The head of the 1 ← 0 band of ²³Na⁹Be⁻

For the ¹Σ⁺ state of ²³Na⁹Be⁻, let ρ = r/(3.302 Å) > 0 be the scaled bond length and z = 1 − 1/ρ. At rotational quantum number J, in cm⁻¹,

H_J = 0.2388(−d²/dρ² + J(J + 1)/ρ²) + V, V = 18280z² − 29300z³ − 23500z⁴ + 21500z⁵ + 330000z⁶.

The constant B = 0.2388 belongs to the reduced mass 6.4742 u. V was fitted to CCSD(T)/def2-TZVPPD energies from 2.78 to 4.17 Å (rms error 0.4 cm⁻¹ about its unrounded minimum) and made to keep a single well outside that range; the rounded numbers define H_J.

Its eigenvalues are E(v, J), v = 0, 1, …. The R branch has lines R(J) = E(1, J + 1) − E(0, J). Find a J at which they stop rising and turn back, and prove it. All claims are about this model, not about experiment.

Bounds, including derived ones, are rounded outwards (lower ones down, upper ones up). Widths come from the rounded bounds, not all of which are printed.

An uncertified grid solution has rotational constants B₀ = 0.235380 and B₁ = 0.228369. With m = J + 1 the lines are then near 125.25 + 0.463749m − 0.007011m², highest at J ≈ 32.1. The centrifugal term −4Dm³, with D = 0.2388²/18280 = 3.12×10⁻⁶, moves this to 29.6, and the grid's own lines peak at J = 28. A proof needs opposite signs for

R(28) − R(27) = E(1, 29) − E(1, 28) − E(0, 28) + E(0, 27),
R(29) − R(28) = E(1, 30) − E(1, 29) − E(0, 29) + E(0, 28).

Upper bounds alone decide neither. Sharp lower bounds up to v = 1 need a rough one on v = 2. Sturm's theorem gives V ≥ 10600z² on z < 1. This Kratzer potential has the exact levels 10600·(1 − g/n²), with g = 10600/0.2388 = 44388.6097 and n = v + ½ + √(g + (J + ½)²). Hence E(2, 27) ≥ 418.5 (n = 214.973198), E(2, 28) ≥ 431 (n = 215.104938), E(2, 29) ≥ 443.9 (n = 215.241298) and E(2, 30) ≥ 457.2 (n = 215.382267).

At J = 29, the 2 functions ρ^(260.5 + k) exp(−253ρ), k = 0, 1, have Ritz values θ = 267.58, 386.87, rounded up. The residuals (H − θᵢ)φᵢ of the Ritz vectors have the Gram matrix

G ≈ [38.15, −24.94; −24.94, 128.4].

The distances to 443.9 are d = 176.3, 57.04. Lehmann's lower bounds are the eigenvalues of the matrix form of Temple's formula,

θᵢδᵢⱼ − Gᵢⱼ/√(dᵢdⱼ) ≈ [267.36, 0.25; 0.25, 384.61],

namely E(0, 29) ≥ 267.35 and E(1, 29) ≥ 384.61.

The table's first two rows take their upper bounds from ρ^260.5 to ρ^261.5, times exp(−253ρ), and each later row adds one power at either end. Widths of enclosures are relative to 2B = 0.4776, the spacing of lines near the band's origin. Bounds that are not printed are kept to 7 decimals. Lehmann's times leave out optimizing the Kratzer potential and the exponents.

lower bounds | width of E(0, 29) | width of E(1, 29) | R(28) − R(27) | R(29) − R(28) | time
Kratzer | 3150% | 7950% | [−53, 54] | [−53, 54] | 200 ms
Lehmann, 2 functions | 48% | 473% | [−2.5, 2.6] | [−2.6, 2.6] | 20 ms
Lehmann, 4 functions | 1.5% | 429% | [−2.1, 2.2] | [−2.1, 2.1] | 20 ms
Lehmann, 6 functions | 0.17% | 2.9% | [0.002, 0.033] | [−0.016, 0.014] | 30 ms
Lehmann, 8 functions | 0.0021% | 0.34% | [0.0153, 0.0184] | [−0.0030, 0.0006] | 40 ms
Lehmann, 10 functions | 8.4×10⁻⁵% | 0.0057% | [0.016916, 0.016970] | [−0.001142, −0.001084] | 40 ms
Lehmann, 12 functions | 2.1×10⁻⁵% | 8.4×10⁻⁵% | [0.0169433, 0.0169442] | [−0.0011125, −0.0011113] | 60 ms

Both signs are first decided with 10 functions. The last row gives

J | E(0, J) | E(1, J + 1) | R(J)
27 | [241.2404696, 241.2404697] | [373.5930654, 373.5930657] | [132.3525957, 132.3525961]
28 | [254.1383017, 254.1383018] | [386.5078412, 386.5078416] | [132.3695394, 132.3695399]
29 | [267.4751214, 267.4751215] | [399.8435489, 399.8435495] | [132.3684274, 132.3684281]

So the R branch of ²³Na⁹Be⁻ turns back at J = 28, about 7.12 cm⁻¹ above the band's origin. The rigid estimate 32.1 is 4 lines too late, and the corrected one, 29.6, is 2 lines too late.

Gaps and ratios use the printed bounds unless stated. Intermediate decimals and uncertified values are each rounded from full precision.